Bounds on the magnetization of the extended Hubbard model on the zigzag ladder at n = 4/5

Spin-½ electrons move on an infinite one-dimensional lattice. The bonds are of two types:
  α (first neighbours): j–(j+1), with t = 1, V = 1.5
  β (second neighbours): j–(j+2), with t = 0.3, V = 0.45
Each site has four bonds.

  H = Σ_bonds [−t T_ij + V n_i n_j] + Σ_sites U d_i,

with T_ij = Σ_σ (c†_iσ c_jσ + h.c.), n_i = n_i↑ + n_i↓ and d_i = n_i↑ n_i↓. Here U = 4. There are n = 4/5 electrons per site. Let m be twice the total Sᶻ per site, and e(m) the lowest energy per site at that m. How large can m be in a ground state, with and without a field term −b m?

Bounds are rounded outwards (lower ones down, upper ones up), and the lines' intercepts down; a tiny safety margin can shift even round values. Percentages come from the printed numbers, and the percentage of saturation is rounded up.

Lower bounds come from Anderson's argument. In a symmetry-averaged state equivalent terms have equal means, so one cell of H − μ Σ n_i − 2bSᶻ has the same mean as any cluster operator h with the same total coefficient for each type of term. That mean is at least the lowest level of h over all particle numbers. The coefficients are optimized on the sites 0 1 2 3, and then on 0 1 2 3 4 5 6, there with T_ij and S_i·S_j allowed on further pairs (S_i the spin at i), in 3 s a point. Upper bounds are from matrix-product states of bond dimension up to 56. The gap between the two is given relative to the energy 1.0706 that the lowest trial state gains over uncorrelated sites, filled at random so as to minimize just the on-site terms. These have energy 1.2480.

At m = 1/5, with sites numbered from 1 as listed, the coefficients on four sites, at μ = 4.51 and b = 0.53, round to
  h = −0.54(T_12 + T_34)/2 − 0.46 T_23 − 0.3(T_13 + T_24)/2 + 0.87(d_1 + d_4)/2 + 3.13(d_2 + d_3)/2 + 0.74(n_1 n_2 + n_3 n_4)/2 + 0.76 n_2 n_3 + 0.45(n_1 n_3 + n_2 n_4)/2 − 1.32(n_1 + n_4)/2 − 3.19(n_2 + n_3)/2 − 0.05(Sᶻ_1 + Sᶻ_4)/2 − 1.01(Sᶻ_2 + Sᶻ_3)/2.
With 0, 1, 2, … electrons the lowest levels are about 0.00, −2.41, −3.45, −3.666, −3.667, −3.31, −2.48, −0.62, 2.78. The proved minimum gives e ≥ −3.6673 + 4.51 × 0.8 + 0.53 × 0.2 = 0.0467. A separate certificate, not shown, has less rounded coefficients, and its own minimum over all particle numbers gives 0.0478.

At m = 2/3, the coefficients on four sites, at μ = 3.83 and b = 1.51, round to
  h = −0.5(T_12 + T_34)/2 − 0.5 T_23 − 0.3(T_13 + T_24)/2 + 0.76(d_1 + d_4)/2 + 3.24(d_2 + d_3)/2 + 0.8(n_1 n_2 + n_3 n_4)/2 + 0.7 n_2 n_3 + 0.45(n_1 n_3 + n_2 n_4)/2 − 1.12(n_1 + n_4)/2 − 2.71(n_2 + n_3)/2 − 0.86(Sᶻ_1 + Sᶻ_4)/2 − 2.16(Sᶻ_2 + Sᶻ_3)/2.
The levels are about 0.00, −2.49, −3.26, −3.390, −3.390, −2.92, −2.19, 0.18, 4.14. The proved minimum gives e ≥ −3.3901 + 3.83 × 0.8 + 1.51 × 2/3 ≥ 0.6805. A separate certificate with less rounded coefficients gives 0.6823.

The table's other lower bounds, including all those on 7 sites, come from separate certificates that are not shown. Unless stated otherwise, what follows uses the better lower bound in each row. Full polarization is m = 4/5. Each certificate holds at every m, as a line of slope b below e(m).
m | lower bound, 4 sites | lower bound, 7 sites | upper bound | gap | the better bound's line
0 | 0.0111 | 0.1166 | 0.1774 | 5.7% | 0.1166
1/5 | 0.0478 | 0.1830 | 0.2396 | 5.3% | 0.062 + 0.605m
2/5 | 0.2805 | 0.3679 | 0.4060 | 3.6% | −0.0741 + 1.105m
8/15 | 0.4814 | 0.5258 | 0.5549 | 2.7% | −0.1798 + 1.323m
3/5 | 0.5819 | 0.6160 | 0.6362 | 1.9% | −0.2 + 1.36m
2/3 | 0.6823 | 0.7066 | 0.7200 | 1.3% | −0.2008 + 1.361m
4/5 | 0.8831 | 0.8883 | 0.8909 | 0.24% | –
At full polarization any large enough b will do, so no line is listed.

Without a field, no line may lie above a trial energy at the ground state's m. Here the state with m = 0 reaches 0.1774, so m ≤ (0.1774 − 0.0620)/0.605 ≤ 0.20. That is 25% of saturation at most. By convexity and spin reversal e(0) is the minimum, so full polarization costs at least 0.8883 − 0.1774 = 0.7109 and at most 0.8909 − 0.1166 = 0.7743 per site. To beat the state with m = 2/3, saturation needs b ≥ (0.8883 − 0.7200)/(2/15) ≥ 1.262.

In a field, m minimizes e − bm. A line a + sm and a trial value Φ of e − bm then require a + (s − b)m ≤ Φ.
  At b = 0.3 the state with m = 0 reaches 0.1774, so m ≤ (0.1774 + 0.0741)/(1.105 − 0.3) ≤ 0.32.
  At b = 0.5 the state with m = 1/5 reaches 0.1396, so m ≤ (0.1396 + 0.0741)/(1.105 − 0.5) ≤ 0.36.
  At b = 0.8 the state with m = 1/5 reaches 0.0796, so m ≥ (0.0796 − 0.1166)/(0 − 0.8) ≥ 0.04 and m ≤ (0.0796 + 0.1798)/(1.323 − 0.8) ≤ 0.50.
  At b = 1.1 the state with m = 2/5 reaches −0.0340, so m ≥ (−0.0340 − 0.0620)/(0.605 − 1.1) ≥ 0.19 and m ≤ (−0.0340 + 0.2000)/(1.36 − 1.1) ≤ 0.64.

Convexity also brackets the field that holds a given m between chords:
  m = 1/5: b ≥ (0.1830 − 0.1774)/0.2 ≥ 0.02 and b ≤ (0.4060 − 0.1830)/0.2 ≤ 1.12
  m = 2/5: b ≥ (0.3679 − 0.2396)/0.2 ≥ 0.64 and b ≤ (0.8909 − 0.3679)/0.4 ≤ 1.31
  m = 8/15: b ≥ (0.5258 − 0.4060)/(2/15) ≥ 0.89 and b ≤ (0.8909 − 0.5258)/(4/15) ≤ 1.37
  m = 3/5: b ≥ (0.6160 − 0.4060)/0.2 ≥ 1.05 and b ≤ (0.8909 − 0.6160)/0.2 ≤ 1.38
  m = 2/3: b ≥ (0.7066 − 0.5549)/(2/15) ≥ 1.13 and b ≤ (0.8909 − 0.7066)/(2/15) ≤ 1.39